Testing whether energies add for a three-term power-law potential on the half-line

(a) A particle on the half-line x > 0, with ψ(0) = 0, has H = −d²/dx² + V with V = x²/2 − 2x + 2/x² (ħ²/2m = 1). E₀ is its lowest energy. Writing ψ = xf(x) makes f a radial function in 3 dimensions, with ∇²f = f″ + 2f′/x and weight x². Let e₁ and e₂ be the corresponding energies with V replaced by V₁ = x²/4 − 2x and by V₂ = x²/4 + 2/x². Prove or refute the claim E₀ ≥ e₁ + e₂.
(b) As in (a), with V = x²/2 − 4x + 2/x² and V₁ = x²/4 − 4x.
(c) As in (a), with V = x²/2 − 9x + 2/x² and V₁ = x²/4 − 9x.

Bounds are rounded outwards (lower ones down, upper ones up). Percentages and bounds on e₁ + e₂ come from the rounded numbers as printed.

(a) Adding the two Hamiltonians counts the kinetic energy twice, so the claim is not automatic. For real W(x), integrating ‖f′ + Wf‖² by parts gives H = A†A + U, with A = d/dx + W and U = V + div W − W², where div W = W′ + 2W/x (it is enough to treat f that vanish near x = 0). As A†A ≥ 0, H ≥ inf U, and a number lies under U if the difference can be written with no negative term.

For V₁. Take f = φ = x⁷ e^(−2x), so that f′/φ = 7/x − 2. Averaging over the normalized φ², ⟨xⁿ⁺¹⟩/⟨xⁿ⟩ = (n + 17)/4, so ⟨1/x²⟩ = 1/15, ⟨1/x⟩ = 1/4, ⟨x⟩ = 17/4 and ⟨x²⟩ = 153/8. Then
  kinetic = ⟨4 − 28/x + 49/x²⟩ = 4 − 7 + 49/15 = 4/15
  potential = ⟨x²/4 − 2x⟩ = 153/32 − 17/2 = −119/32
and e₁ ≤ 4/15 − 119/32 = −1657/480 < −3.45.

For V₂. The state f = x e^(−ax²/2) has ⟨xⁿ⁺²⟩/⟨xⁿ⟩ = (n + 5)/(2a), and kinetic energy 7a/6. So ⟨H⟩ = 7a/6 + 5/(8a) + 4a/3, which has a minimum near a = 0.500, and a = 1/2 gives e₂ ≤ 7/12 + 5/4 + 2/3 = 5/2 = 2.5.

For V. With W = bx + a, U = (1/2 − b²)x² − (2ab + 2)x + 3b − a² + 2a/x + 2/x², and inf U is largest near a = −1.28 and b = 0.697. For W = 7x/10 − 13/10,
  div W = 21/10 − 13/(5x) and W² = 49x²/100 − 91x/50 + 169/100
  U = x²/100 − 9x/50 + 41/100 − 13/(5x) + 2/x²
  x²(U + 18/25) = x⁴/100 − 9x³/50 + 113x²/100 − 13x/5 + 2 = (1/100)(x − 2)²(x − 7)² + (1/25)(x − 1)² ≥ 0
so E₀ ≥ −18/25 = −0.72.

So e₁ + e₂ ≤ −0.95 < −0.72 ≤ E₀, and the claim is true here. Numerically (uncertified) e₁ ≈ −3.500, e₂ ≈ 2.500 and E₀ ≈ −0.671, so the sum is off by 36% of the zero-point energy (0.906).

(b) For V₁. Take f = φ = x³¹ e^(−4x), so that f′/φ = 31/x − 4. Averaging over the normalized φ², ⟨xⁿ⁺¹⟩/⟨xⁿ⟩ = (n + 65)/8, so ⟨1/x²⟩ = 1/63, ⟨1/x⟩ = 1/8, ⟨x⟩ = 65/8 and ⟨x²⟩ = 2145/32. Then
  kinetic = ⟨16 − 248/x + 961/x²⟩ = 16 − 31 + 961/63 = 16/63
  potential = ⟨x²/4 − 4x⟩ = 2145/128 − 65/2 = −2015/128
and e₁ ≤ 16/63 − 2015/128 < −15.48.

For V₂. The state f = x e^(−ax²/2) has ⟨xⁿ⁺²⟩/⟨xⁿ⟩ = (n + 5)/(2a), and kinetic energy 7a/6. So ⟨H⟩ = 7a/6 + 5/(8a) + 4a/3, which has a minimum near a = 0.500, and a = 1/2 gives e₂ ≤ 7/12 + 5/4 + 2/3 = 5/2 = 2.5.

For V. With W = ax, U = (1/2 − a²)x² − 4x + 3a + 2/x², and inf U is largest near a = 0.0882. For W = x/5,
  div W = 3/5 and W² = x²/25
  U = 23x²/50 − 4x + 3/5 + 2/x²
  x²(U + 8) = 23x⁴/50 − 4x³ + 43x²/5 + 2 = x(x − 22/5)²(23x/50 + 6/125) + (73/625)(x − 4)² + 16x/3125 + 82/625 ≥ 0
so E₀ ≥ −8.

So e₁ + e₂ ≤ −12.98 < −8.00 ≤ E₀, and the claim is true here. Numerically (uncertified) e₁ ≈ −15.500, e₂ ≈ 2.500 and E₀ ≈ −7.150, so the sum is off by 805% of the zero-point energy (0.727).

(c) For V₁. Take f = φ = x^(119/2) e^(−7x/2), so that f′/φ = 119/(2x) − 7/2. Averaging over the normalized φ², ⟨xⁿ⁺¹⟩/⟨xⁿ⟩ = (n + 122)/7, so ⟨1/x²⟩ = 49/14520, ⟨1/x⟩ = 7/121, ⟨x⟩ = 122/7 and ⟨x²⟩ = 15006/49. Then
  kinetic = ⟨49/4 − 833/(2x) + 14161/(4x²)⟩ = 49/4 − 5831/242 + 693889/58080 = 49/480
  potential = ⟨x²/4 − 9x⟩ = 7503/98 − 1098/7 = −7869/98
and e₁ ≤ 49/480 − 7869/98 < −80.19.

For V₂. The state f = x e^(−ax²/2) has ⟨xⁿ⁺²⟩/⟨xⁿ⟩ = (n + 5)/(2a), and kinetic energy 7a/6. So ⟨H⟩ = 7a/6 + 5/(8a) + 4a/3, which has a minimum near a = 0.500, and a = 1/2 gives e₂ ≤ 7/12 + 5/4 + 2/3 = 5/2 = 2.5.

For V. With W = ax, U = (1/2 − a²)x² − 9x + 3a + 2/x², and inf U is largest near a = 0.0184. For W = x/20,
  div W = 3/20 and W² = x²/400
  U = 199x²/400 − 9x + 3/20 + 2/x²
  x²(U + 203/5) = 199x⁴/400 − 9x³ + 163x²/4 + 2 = (199/400)x²(x − 1800/199)² + 37x²/796 + 2 ≥ 0
so E₀ ≥ −203/5 = −40.6.

So e₁ + e₂ ≤ −77.69 < −40.60 ≤ E₀, and the claim is true here. Numerically (uncertified) e₁ ≈ −80.500, e₂ ≈ 2.500 and E₀ ≈ −39.768, so the sum is off by 5408% of the zero-point energy (0.707).